5 fermions (3 up, 2 down) with linear and harmonic forces in 3D

In the 3D continuum (ħ = 1), 5 fermions (3 up, 2 down) have H = Σ pᵢ²/2 + Σ (rᵢⱼ + rᵢⱼ²/10), with 10 pairs. Bound the lowest energy E at zero total momentum.

Final and intermediate bounds are rounded outwards (lower ones down, upper ones up), with their coefficients rounded in the safe direction. Gaps come from the printed numbers.

1. Hall and Post's identity. At zero total momentum Σ pᵢ² = Σ (pᵢ − pⱼ)²/5, so H is 2/5 of a sum over pairs of h = −∇² + 5r/2 + r²/4. Total spin at least 1/2 makes at least 3·5·3/8 + 3/8 = 6 of the 10 pairs triplets on average, and those are odd in r. Odd levels lie higher, so that least number is the worst case.

2. A Coulomb envelope. Positive powers of r are convex in 1/r, so they lie above their tangents, and −∇² − g/r ≥ −g²/(2ℓ + 2)² at angular momentum ℓ.
Touching at r = 0.9, h ≥ −∇² + 5.1075 − 2.3895/r ≥ 5.1075 − 2.3895²/4 ≥ 3.6800 for even pairs.
Touching at r = 1.36, h ≥ −∇² + 8.1872 − 5.881728/r ≥ 8.1872 − 5.881728²/16 ≥ 6.0250 for odd pairs.
So E ≥ 1.6·3.6800 + 2.4·6.0250 = 20.348.

3. Local energies. If φu > 0 and Q = r(h − ε)(φu)/φ ≥ 0, then h ≥ ε at that angular momentum, by Barta's inequality. The polynomial u is the series solution of Q = 0, cut off and rounded down.
Even pairs are lowest at ℓ = 0.
ε = 4.42, φ = exp(−1.3r − 0.2r²): Q = −ru″ − (2 − 2.6r − 0.8r²)u′ + (2.6 − 4.91r + 1.46r² + 0.09r³)u.
Then u = 1 + 1.3r gives Q ≥ 1.85r − 3.89r² + 1.98r³ + 0.117r⁴ ≥ r(r − 0.910)²(2.192 + 0.117r), term by term.
ε = 4.56, φ = exp(−1.7r − 0.2r²): Q = −ru″ − (2 − 3.4r − 0.8r²)u′ + (3.4 − 6.25r + 1.14r² + 0.09r³)u.
Then u = 1 + 1.7r + 0.885r² gives Q ≥ 0.902r² − 2.088r³ + 1.161r⁴ + 0.07965r⁵ ≥ r²(r − 0.829)²(1.293 + 0.07965r), term by term.
ε = 4.63, φ = exp(−2.1r − 0.2r²): Q = −ru″ − (2 − 4.2r − 0.8r²)u′ + (4.2 − 7.84r + 0.82r² + 0.09r³)u.
Then u = 1 + 2.1r + 1.63r² + 0.547r³ gives Q ≥ 0.02r + 0.01r² + 0.8304r³ − 1.451r⁴ + 0.5952r⁵ + 0.04923r⁶ ≥ r³(r − 1.08)²(0.7015 + 0.04923r), term by term.
Odd pairs are lowest at ℓ = 1.
ε = 6.63, φ = r·exp(−1.4r − 0.2r²): Q = −ru″ − (4 − 2.8r − 0.8r²)u′ + (5.6 − 6.59r + 1.38r² + 0.09r³)u.
Then u = 1 + 1.4r gives Q ≥ 5.17r − 6.73r² + 2.02r³ + 0.126r⁴ ≥ r(r − 1.47)²(2.390 + 0.126r), term by term.
ε = 6.73, φ = r·exp(−1.7r − 0.2r²): Q = −ru″ − (4 − 3.4r − 0.8r²)u′ + (6.8 − 7.62r + 1.14r² + 0.09r³)u.
Then u = 1 + 1.7r + 0.97r² gives Q ≥ 0.02r + 2.73r² − 3.82r³ + 1.25r⁴ + 0.0873r⁵ ≥ r²(r − 1.340)²(1.4839 + 0.0873r), term by term.
ε = 6.81, φ = r·exp(−2.1r − 0.2r²): Q = −ru″ − (4 − 4.2r − 0.8r²)u′ + (8.4 − 9.22r + 0.82r² + 0.09r³)u.
Then u = 1 + 2.1r + 1.72r² + 0.668r³ gives Q ≥ 0.04r + 0.01r² + 2.733r³ − 2.957r⁴ + 0.7025r⁵ + 0.06012r⁶ ≥ r³(r − 1.73)²(0.9105 + 0.06012r), term by term.
The first polynomials give E ≥ 1.6·4.42 + 2.4·6.63 = 22.984, and the last E ≥ 1.6·4.63 + 2.4·6.81 = 23.752.

4. A trial state. Fill the unit oscillator's orbitals, labelled by Cartesian quanta: (0,0,0) (1,0,0) (0,1,0) for spin up; (0,0,0) (1,0,0) for spin down. The pair distribution follows from the form factors ⟨a|e^(ik·r)|b⟩, quoted without e^(−x/2), where x = k²/2. Each mode contributes the Laguerre polynomial Lₙ(y) on the diagonal, and the squared modulus (m!/n!)y^(n−m)[Lₘ^(n−m)(y)]² between m < n quanta, with y half the square of that component of k. The squared form factors between different orbitals average to x/3 for (0,0,0)(1,0,0), (0,0,0)(0,1,0); x²/15 for (1,0,0)(0,1,0).
Averaged over directions, the square of the diagonal form factors' sum is 25 − 10x + 19x²/15.
Exchange removes the sum of all squared moduli, 3 + 8x²/15 (spin up) and 2 + x²/5 (spin down).
Halving the rest, Σ⟨e^(ik·rᵢⱼ)⟩ = (10 − 5x + 4x²/15)e^(−x). By Fourier transformation, xʲe^(−x) adds to ⟨rˢ⟩ the Gaussian's value times (−s/2)(1 − s/2)…(j − 1 − s/2).
In Σ⟨rᵢⱼ⟩ the powers of x count as 1, −1/2, −1/4 times 2√(2/π), which gives (10 + 5/2 − 1/15)·2√(2/π) ≤ 19.841.
In Σ⟨rᵢⱼ²⟩ the powers of x count as 1, −1, 0 times 3, which gives (10 + 5)·3 = 45.
No particle can lose a quantum, so the centre of mass is in its ground state, and the relative motion has the oscillator energy 3 + 6 = 9, half of it kinetic.

5. The upper bound. Stretching that state by t gives ⟨H⟩ ≤ 9/(2t²) + 19.841t + 9t²/2. At t = 0.7, E ≤ 25.278.

Result: 23.752 ≤ E ≤ 25.278. Relative to the trial state's kinetic energy, (9/2)/0.7² ≈ 9.18, the gaps are 53.7% (Coulomb envelope), 25.0% (first polynomial) and 16.6% (last polynomial). The pair's numerical solution, which guided each ε, would give 23.982 (uncertified).

Second case. 5 fermions (3 up, 2 down) have H = Σ pᵢ²/2 + Σ (rᵢⱼ + rᵢⱼ²), with 10 pairs.

1. Hall and Post's identity. At zero total momentum Σ pᵢ² = Σ (pᵢ − pⱼ)²/5, so H is 2/5 of a sum over pairs of h = −∇² + 5r/2 + 5r²/2. Total spin at least 1/2 makes at least 3·5·3/8 + 3/8 = 6 of the 10 pairs triplets on average, and those are odd in r.

2. A Coulomb envelope.
Touching at r = 0.7, h ≥ −∇² + 7.175 − 2.94/r ≥ 7.175 − 2.94²/4 ≥ 5.014 for even pairs.
Touching at r = 1, h ≥ −∇² + 12.5 − 7.5/r ≥ 12.5 − 7.5²/16 ≥ 8.984 for odd pairs.
So E ≥ 1.6·5.014 + 2.4·8.984 ≥ 29.58.

3. Local energies.
Even pairs are lowest at ℓ = 0.
ε = 6.61, φ = exp(−1.1r − 0.63r²): Q = −ru″ − (2 − 2.2r − 2.52r²)u′ + (2.2 − 4.04r − 0.272r² + 0.9124r³)u.
Then u = 1 + 1.1r gives Q ≥ 0.8r − 1.95r² + 0.613r³ + r⁴ ≥ r(r − 0.63)²(1.87 + r), term by term.
ε = 6.78, φ = exp(−1.6r − 0.63r²): Q = −ru″ − (2 − 3.2r − 2.52r²)u′ + (3.2 − 5.56r − 1.532r² + 0.9124r³)u.
Then u = 1 + 1.6r + 0.78r² gives Q ≥ 1.09r² − 1.95r³ + 0.264r⁴ + 0.711r⁵ ≥ r²(r − 0.85)²(1.47 + 0.711r), term by term.
ε = 6.83, φ = exp(−2r − 0.63r²): Q = −ru″ − (2 − 4r − 2.52r²)u′ + (4 − 7.05r − 2.54r² + 0.9124r³)u.
Then u = 1 + 2r + 1.49r² + 0.523r³ gives Q ≥ 0.01r + 0.004r² + 1.205r³ − 1.694r⁴ + 0.03105r⁵ + 0.4771r⁶ ≥ r³(r − 1.07)²(1.052 + 0.4771r), term by term.
Odd pairs are lowest at ℓ = 1.
ε = 10.51, φ = r·exp(−1.2r − 0.63r²): Q = −ru″ − (4 − 2.4r − 2.52r²)u′ + (4.8 − 5.65r − 0.524r² + 0.9124r³)u.
Then u = 1 + 1.2r gives Q ≥ 2.99r − 4.28r² + 0.283r³ + 1.09r⁴ ≥ r(r − 1.061)²(2.5959 + 1.09r), term by term.
ε = 10.66, φ = r·exp(−1.6r − 0.63r²): Q = −ru″ − (4 − 3.2r − 2.52r²)u′ + (6.4 − 6.92r − 1.532r² + 0.9124r³)u.
Then u = 1 + 1.6r + 0.844r² gives Q ≥ 2.231r² − 3.126r³ + 0.1668r⁴ + 0.7700r⁵ ≥ r²(r − 1.094)²(1.8515 + 0.7700r), term by term.
ε = 10.70, φ = r·exp(−2r − 0.63r²): Q = −ru″ − (4 − 4r − 2.52r²)u′ + (8 − 8.4r − 2.54r² + 0.9124r³)u.
Then u = 1 + 2r + 1.56r² + 0.592r³ gives Q ≥ 0.004r² + 2.430r³ − 2.635r⁴ − 0.08034r⁵ + 0.5401r⁶ ≥ r³(r − 1.33)²(1.356 + 0.5401r), term by term.
The first polynomials give E ≥ 1.6·6.61 + 2.4·10.51 = 35.8, and the last E ≥ 1.6·6.83 + 2.4·10.70 ≥ 36.60.

4. A trial state. As in the last case.

5. The upper bound. Stretching that state by t gives ⟨H⟩ ≤ 9/(2t²) + 19.841t + 45t². At t = 0.51, E ≤ 39.13.

Result: 36.60 ≤ E ≤ 39.13. Relative to the trial state's kinetic energy, (9/2)/0.51² ≈ 17.3, the gaps are 55.2% (Coulomb envelope), 19.2% (first polynomial) and 14.6% (last polynomial). The pair's numerical solution would give 36.82 (uncertified).